Is there a gap in a qutrit chain with the moves 02 ↔ 20, 11 ↔ 22 and 12 ↔ 21?

Each site of an infinite chain has the states |0⟩, |1⟩, |2⟩, and H = Σhᵢ, where hᵢ acts on 2 consecutive sites as 2P₁ + 2P₂ + 2P₃ + (1/2)P₄, with orthogonal projectors on
P₁: 2|02⟩ − |20⟩
P₂: |11⟩ − 3|22⟩
P₃: 2|12⟩ − |21⟩
P₄: the span of |01⟩, |10⟩
Bound Δ, the infimum of the positive spectrum over all finite defects and domain walls between zero-energy states.

All bounds are rounded outwards (lower ones down, upper ones up). The percentage width comes from the printed bounds, as does the percentage after “at least”, which is rounded down.

The moves conserve the count N(1) + N(2). Up to period 3, the repeating pattern on which no term acts is 0.

Upper bounds. H maps a finite defect in such patterns only to other shapes and positions of it, and any positive level among these is at least Δ (z is the Bloch phase per step, tried at ±1). A search of hundreds of defects for low levels gave these examples:
- …000 1 000… cannot move. On it H = 1.
- …000 2 000… only hops, in steps of 1. On it 5H = 10 − 4z − 4z⁻¹. At z = 1 this is 2/5.

On 3 sites, h₁+h₂ splits the strings on which it acts into connected classes:
001 (and 1 more with this spectrum): 1/2
002 020 200: [[8,−4,0], [−4,10,−4], [0,−4,2]]/5, eigenvalues 0, 6/5, 14/5
010 (and 1 more with this spectrum): 1
011 022 110 202 220: [[7,−6,0,0,0], [−6,34,0,−8,0], [0,0,7,0,−6], [0,−8,0,20,−8], [0,0,−6,−8,22]]/10, characteristic polynomial 2500x⁵ − 22500x⁴ + 69525x³ − 88750x² + 46479x − 8334, eigenvalues 0.414, 0.558, 1.32, 2.78, …
012 021 201 (and 1 more with this spectrum): [[21,−8,0], [−8,20,−8], [0,−8,9]]/10, characteristic polynomial 100x³ − 500x² + 661x − 186, eigenvalues 0.385, 1.61, 3.01
111 122 212 221 (and 1 more with this spectrum): [[2,−3,0,−3], [−3,17,−4,0], [0,−4,10,−4], [−3,0,−4,11]]/5, characteristic polynomial 625x⁴ − 5000x³ + 12325x² − 9300x + 324, eigenvalues 0.0366, 1.35, 2.65, 3.96

A short certificate, checked exactly, is M = 0.25{h₁,h₂} + 0.05{h₂,h₃} + 0.7{h₃,h₄} + 0.3{h₁,h₃} + 0.7{h₂,h₄} + {h₁,h₄} + ΣᵢΣ_P aᵢ(P) g(P) Pᵢ ≥ 0, where h = Σg(P) P:
projector | g | a₁, a₂, a₃, a₄ | g − Σa
P₁ | 2 | 0.2, 0.4, 0.8, 0.5 | 0.1
P₂ | 2 | 0.3, 0, 0.05, 1.55 | 0.1
P₃ | 2 | 0.1, 0.5, 1.1, 0.2 | 0.1
P₄ | 1/2 | 0.05, 0.2, 0.1, 0.05 | 0.1
The anticommutators have total weight 1 at each distance up to 3, as in H², and farther terms commute and have products ≥ 0. So the translates of M add up to at most H² − 0.1H, and Δ ≥ 0.1.

Lower bounds. Let εₘ be the least nonzero level of m consecutive terms with open ends. Terms more than 1 apart commute, so their products are ≥ 0, and ‖h‖ ≤ 2. Squaring the block and adding its translates, as Knabe did, then gives Δ ≥ (mεₘ − 2)/(m − 1), which no length below makes positive. Gosset and Mozgunov's weights j(m + 1 − j) on the terms give (28/27)(ε₆ − 3/14) at m = 6. More flexibly, a semidefinite program makes Σᵢⱼhᵢhⱼ/(m − |i − j|) − γΣhᵢ/m + Y⊗1 − 1⊗Y ≥ 0 on the block, where Y acts on the excited states of m − 1 terms, within each class of strings that they connect. Over all translates Y cancels and only distant products are missing, so H² ≥ γH and Δ ≥ γ.
m | largest matrix | εₘ ≥ | in the class of | Gosset–Mozgunov | unknowns in Y | γ | seconds
2 | 5 | 0.0365 | 111 | none | 5 | fails (≈ −1.9) | 0.03
3 | 12 | 0.0852 | 1111 | none | 54 | 0.204 | 0.1
4 | 28 | 0.1390 | 11111 | none | 320 | 0.325 | 0.3
5 | 66 | 0.1953 | 111111 | none | 2006 | 0.399999 | 3
6 | 168 | 0.2531 | 1111111 | 0.0402 | – | not run | 0.2

What mattered at m = 4. Each version of that inequality is limited by a worst block state (uncertified), whose products at distance 0, 1, … add up to about the best γ, in units of its energy. With Y = 0 it has 16, 34, 34, 16% of its energy on successive terms (averaged over degenerate states), whereas Y forces equal shares.
version | % of its energy in the leading parts of h | products by distance | γ
Y = 0 | P₃: 62, P₂: 38 | 2.000, −2.505, 0.028, 0.019 | none
no products beyond distance 1 | P₃: 82, P₂: 18 | 2.000, −1.849 | 0.151
full | P₃: 84, P₂: 16 | 2.000, −1.824, 0.075, 0.075 | 0.325

So 0.399999 ≤ Δ ≤ 2/5, a width of under 0.001% of the upper bound. The level ε₆ ≤ 0.2532, with 9, 19, 22, 22, 19, 9% of its energy on successive terms (averaged over its degenerate states), lies at least 36% below Δ: the ends put it inside the bulk gap.